From D towards DQG, one inequality at a time: quintet MnB, (8e, 8o)

The bond length is set to 1.78 Å. H is the Coulomb Hamiltonian of 8 electrons in the 8 natural orbitals of a ⁵A₂ CASSCF/cc-pVDZ solution, with 11 inner orbitals (7 a₁, 2 b₁, 2 b₂) kept full. This finite model is defined by its integrals in double precision, and its lower bounds say nothing about the continuum.

Orbitals (C2v labels; main atomic weights):
1 (b₁), 2 (b₂): π; Mn 3d 61%, B 2p 38%
3 (a₁): σ on Mn; Mn 4s 48%, Mn 3d 45%
4 (a₁), 5 (a₂): Mn 3dδ
6 (a₁): nonbonding σ; Mn 3d 50%, Mn 4s 28%
7 (b₁), 8 (b₂): π*; B 2p 58%, Mn 3d 39%

The determinant Φ with occupations |22111100⟩ and unpaired spins up lies at −1174.1448 hartree. E is H's lowest quintet eigenvalue, in millihartree (mEh) from there, and −E will be called the correlation energy. Starting from the D lower bound, how much does each short violated inequality of type Q or G buy?

Energy bounds are rounded outwards (lower ones down, upper ones up). The gaps and percentages that follow come from the printed numbers.

⟨H⟩ is linear in the one- and two-electron density matrices (the moments), so its minimum under conditions that every state obeys is a lower bound, here certified in interval arithmetic. The minimizing moments are called the optimum. With annihilators a, occupations n = a†a and their total N, ⟨B†B⟩ ≥ 0 for any linear combination B of monomials aa (D), a†a† (Q) or a†a (G). With S_z = S = 2, the sum rules are ⟨X(N↑ − 6)⟩ = ⟨X(N↓ − 2)⟩ = ⟨XS₊⟩ = 0 for X = 1 or a†a.

Full CI (184 ⁵A₂ functions) gives a state Ψ with the leading weights |22111100⟩ 0.516, |12111110⟩ 0.105, |21111101⟩ 0.105, |02111120⟩ 0.066, |20111102⟩ 0.066, |11111111⟩ 0.066 and occupations 1.579, 1.579, 1.000, 1.000, 1.000, 1.000, 0.421, 0.421. With such a weight, Φ may lie well above the Hartree–Fock determinant, which would make relative gaps look smaller. Ψ proves E ≤ −226.59 and is numerically exact, so a lower bound's gap to that is its own slack. D gives E ≥ −2997.5, a gap of 1223% of the correlation energy, and DQG gives E ≥ −237.84 (5.0%, in 0.4 s). Each step below finds a few monomials that expose a violation in the last optimum, imposes the condition on all their combinations (a small block of its matrix), and minimizes again. Progress is given as a share of the way from D to DQG. Moments are uncertified, and those of the D optimum include the occupations 2.294, 2.294, 0.000, 0.001, 0.001, 0.000, 1.705, 1.705.

Step 1. The optimum violates G on orbitals 1, 2 [π]. For B = a†₁↑a₂↑, B†B = (1−n₁↑)n₂↑ = n₂↑ − n₁↑n₂↑ has the mean 0.143 in Ψ, but −6.983 in that optimum. Then E ≥ −2967.4, up by 30.1, and 1.1% of the way.

Step 2. The optimum violates G on orbitals 2 [π] and 8 [π*]. For B = a†₂↑a₈↑, B†B = (1−n₂↑)n₈↑ = n₈↑ − n₂↑n₈↑ has the mean 0.172 in Ψ, but −5.326 in that optimum. Then E ≥ −2967.0, up by 0.4, and 1.1% of the way.

Step 3. The optimum violates G on orbitals 1, 2 [π] and 7, 8 [π*]. Take B₁ = a†₈↑a₇↑ and B₂ = a†₂↑a₁↑.
rounded mean of | Ψ | after step 2
B₁†B₁ = n₇↑(1−n₈↑) = n₇↑ − n₇↑n₈↑ | 0.176 | 0.300
B₂†B₂ = n₁↑(1−n₂↑) = n₁↑ − n₁↑n₂↑ | 0.143 | −0.119
B₁†B₂ = a†₇↑a₈↑a†₂↑a₁↑ = a†₂↑a†₇↑a₈↑a₁↑ | −0.110 | 4.914
The last column's −0.119 for B₂ is already impossible, and the cross term makes it worse. For B = B₁ − B₂, ⟨B†B⟩ = 0.300 − 0.119 − 2×4.914 = −9.647, against 0.539 in Ψ. Then E ≥ −2950.1, up by 16.9, and 1.7% of the way.

Step 4. The optimum violates G on orbitals 1 [π] and 7 [π*]. For B = a†₁↑a₇↑, B†B = (1−n₁↑)n₇↑ = n₇↑ − n₁↑n₇↑ has the mean 0.172 in Ψ, but −7.230 in that optimum. Then E ≥ −2932.6, up by 17.5, and 2.4% of the way.

Step 5. The optimum violates G on orbitals 1, 2 [π] and 4, 5 [Mn 3dδ]. Take B₁ = a†₅↑a₂↑ and B₂ = a†₄↑a₁↑.
rounded mean of | Ψ | after step 4
B₁†B₁ = n₂↑(1−n₅↑) = n₂↑ − n₂↑n₅↑ | 0.037 | −0.158
B₂†B₂ = n₁↑(1−n₄↑) = n₁↑ − n₁↑n₄↑ | 0.037 | −0.477
B₁†B₂ = a†₂↑a₅↑a†₄↑a₁↑ = −a†₂↑a†₄↑a₅↑a₁↑ | 0.000 | −1.588
The last column's −0.477 for B₂ is already impossible, and the cross term makes it worse. For B = B₁ + B₂, ⟨B†B⟩ = −0.158 − 0.477 − 2×1.588 = −3.811, against 0.074 in Ψ. Then E ≥ −2928.9, up by 3.7, and 2.5% of the way.

Step 6. The optimum violates G on orbitals 1 [π], 5 [Mn 3dδ] and 7 [π*]. Take B₁ = n₅↑ and B₂ = a†₁↑a₇↑.
rounded mean of | Ψ | after step 5
B₁†B₁ = n₅↑ | 0.960 | 1.424
B₂†B₂ = (1−n₁↑)n₇↑ = n₇↑ − n₁↑n₇↑ | 0.172 | 0.000
B₁†B₂ = n₅↑a†₁↑a₇↑ | −0.262 | 3.058
In the last column B₂ has a mean square of about zero, which by Cauchy–Schwarz leaves no room for such a cross term. For B = B₁ − B₂, ⟨B†B⟩ = 1.424 + 0.000 − 2×3.058 = −4.692, against 1.656 in Ψ. Then E ≥ −2909.3, up by 19.6, and 3.2% of the way.

Step 7. The optimum violates G on orbitals 2 [π] and 4 [Mn 3dδ]. For B = a†₄↑a₂↑, B†B = n₂↑(1−n₄↑) = n₂↑ − n₂↑n₄↑ has the mean 0.037 in Ψ, but −3.288 in that optimum. Then E ≥ −2804.3, up by 105.0, and 7.0% of the way.

Step 8. The optimum violates G on orbitals 1, 2 [π] and 7, 8 [π*]. Take B₁ = a†₇↑a₈↓ and B₂ = a†₁↑a₂↓.
rounded mean of | Ψ | after step 7
B₁†B₁ = (1−n₇↑)n₈↓ = n₈↓ − n₇↑n₈↓ | 0.108 | −0.401
B₂†B₂ = (1−n₁↑)n₂↓ = n₂↓ − n₁↑n₂↓ | 0.107 | −0.473
B₁†B₂ = a†₈↓a₇↑a†₁↑a₂↓ = a†₁↑a†₈↓a₇↑a₂↓ | 0.051 | 1.377
The last column's −0.473 for B₂ is already impossible, and the cross term makes it worse. For B = B₁ − B₂, ⟨B†B⟩ = −0.401 − 0.473 − 2×1.377 = −3.628, against 0.113 in Ψ. Then E ≥ −2790.5, up by 13.8, and 7.5% of the way.

Step 9. The optimum violates G on orbitals 2 [π], 4 [Mn 3dδ] and 8 [π*]. Take B₁ = a†₂↑a₄↑ and B₂ = a†₈↑a₄↑.
rounded mean of | Ψ | after step 8
B₁†B₁ = (1−n₂↑)n₄↑ = n₄↑ − n₂↑n₄↑ | 0.179 | 0.055
B₂†B₂ = n₄↑(1−n₈↑) = n₄↑ − n₄↑n₈↑ | 0.747 | −0.140
B₁†B₂ = −n₄↑a†₈↑a₂↑ | 0.262 | −0.937
The last column's −0.140 for B₂ is already impossible, and the cross term makes it worse. For B = B₁ + B₂, ⟨B†B⟩ = 0.055 − 0.140 − 2×0.937 = −1.959, against 1.450 in Ψ. Then E ≥ −2776.5, up by 14.0, and 8.0% of the way.

Step 10. The optimum violates G on orbitals 4 [Mn 3dδ] and 7 [π*]. For B = a†₇↑a₄↑, B†B = n₄↑(1−n₇↑) = n₄↑ − n₄↑n₇↑ has the mean 0.747 in Ψ, but −1.388 in that optimum. Then E ≥ −2722.1, up by 54.4, and 10% of the way.

Some later steps, taken in the same way:
step | type | the block's lowest eigenvalue | E ≥ | of the way | gap over −E
15 | G | −1.4 | −2577.5 | 15% | 1038%
20 | G | −0.98 | −2464.0 | 19% | 987%
30 | G | −0.73 | −2154.2 | 31% | 851%
40 | Q | −0.48 | −2132.9 | 31% | 841%

At step 10, withdrawing the block of step 1, 2, 3, 4, 5, 6, 7, 8, 9 or 10 would cost 4.2, 197.8, 219.0, under 0.1, 191.5, 186.7, under 0.1, 17.7, 63.0 or 54.4 mEh. After step 40, the whole matrices still have an eigenvalue of −0.81 in Q and −3.2 in G.